A Landau-level droplet of five spin-polarized fermions at L = 14 with Gaussian repulsion: bounds from smaller clusters

Five spin-polarized fermions in the plane are restricted to one Landau level, with orbitals of angular momentum 0, 1, 2, … and total angular momentum L = 14, which leaves 5 states. A pair of relative angular momentum m (odd) has the energy V_m = (9/10)^m, as for a Gaussian potential in the lowest level. Bound the least interaction energy E.

Bounds are rounded outwards (lower ones down, upper ones up), the certificate's constant down, and the first term of each S(x) up. Gaps come from the printed numbers.

The energy is Σ V_m n_m, where n_m ≥ 0 is the mean number of pairs with that m, so conditions on the n_m bound it from below. The m of the 10 pairs sum to 5/2 times the part of L that isn't in the centre of mass, so Σ m n_m ≤ 5·14/2 = 35, a mean m ≤ 7/2. The optimum, on the convex hull of V_m, is n₃ = 7.5 and n₅ = 2.5, with V₃ = 0.729 and V₅ ≈ 0.5905, so E ≥ 7.5·0.729 + 2.5·0.5905 → 6.943.

The guiding-centre structure factor at wave number √x is a mean square. Averaged over directions, that says S(x) = 2.5 exp(x/2) + Σ n_m L_m(x) ≥ 0, with Laguerre's L_m. With the first term rounded up, that optimum has S(1) ≈ 4.13 + 7.5·(−0.667) + 2.5·(−0.467) ≈ −2.0. Imposing it at 19 points up to x = 5 gives 7.021, at n₁ ≈ 2.41, n₃ ≈ 2.69 and n₅ ≈ 4.91 (rounded afterwards). The rounded certificate is V_m ≥ 0.95788 − 0.068 m + 0.048 L_m(0.8) for m = 1, 3, …, 13, so E ≥ 10·0.95788 − 0.068·35 − 0.048·3.73 ≥ 7.019. The unrounded certificate, which isn't printed, proves the stronger 7.021.

Clusters give another bound. Let e_k(M) be the least energy of k particles with angular momentum M. Any k of the five have the same energy per pair as the whole, and a mean internal M ≤ 14(k − 1)/4, so the lower convex hull of e_k over all M ≤ 14 bounds that energy. Only M near the mean are listed, but the hull also takes in the others, bounded by diagonalization or by the hull for k − 1.
k = 3, mean M ≤ 7: for M = 3 to 12, e₃ ≥ 2.5717, 2.5717, 2.3457, 2.2052, 2.1501, 2.0288, 1.8906, 1.8762, 1.7532, 1.6209. The one internal state at M = 6 has (9 V₁ + 30 V₃ + 9 V₅)/16. The hull rests on M = 6 and 9, so E ≥ (10/3)·[(2/3)·2.2052 + (1/3)·1.8906] ≥ 7.001.
k = 4, mean M ≤ 21/2: for M = 6 to 14, e₄ ≥ 4.9073, 4.9073, 4.6411, 4.4647, 4.3019, 4.2489, 4.0653, 3.9292, 3.7809. The hull rests on M = 10 and 14, so E ≥ (10/6)·[(7/8)·4.3019 + (1/8)·3.7809] ≥ 7.061.

From above, the best single configuration, in the orbitals 0, 2, 3, 4, 5, has n₁, n₃, …, n₁₃ ≈ 3.77, 2.75, 1.67, 1.31, 0.49, 0, 0 and, from all its unrounded n_m, E ≤ 7.207. Diagonalization gives 3.42, 2.98, 1.86, 1.19, 0.52, 0.03, 0 and E ≤ 7.129.
bound | largest matrix | E ≥ | gap/7.129 | time
pairs | 1 | 6.943 | 2.6% | –
pairs and S(x) | 1 | 7.021 | 1.5% | 1 ms
k = 3 | 12 | 7.001 | 1.8% | 10 ms
k = 4 | 15 | 7.061 | 0.95% | 10 ms

For L = 11 to 16, the best of these methods, rerun at each L, put E in [7.611, 7.816], [7.422, 7.522], [7.232, 7.314], [7.061, 7.129], [6.898, 6.935], [6.735, 6.851]. So it falls strictly on reaching L = 12, 13, 14, 15 and 16, where the lowest state can't be a centre-of-mass excitation.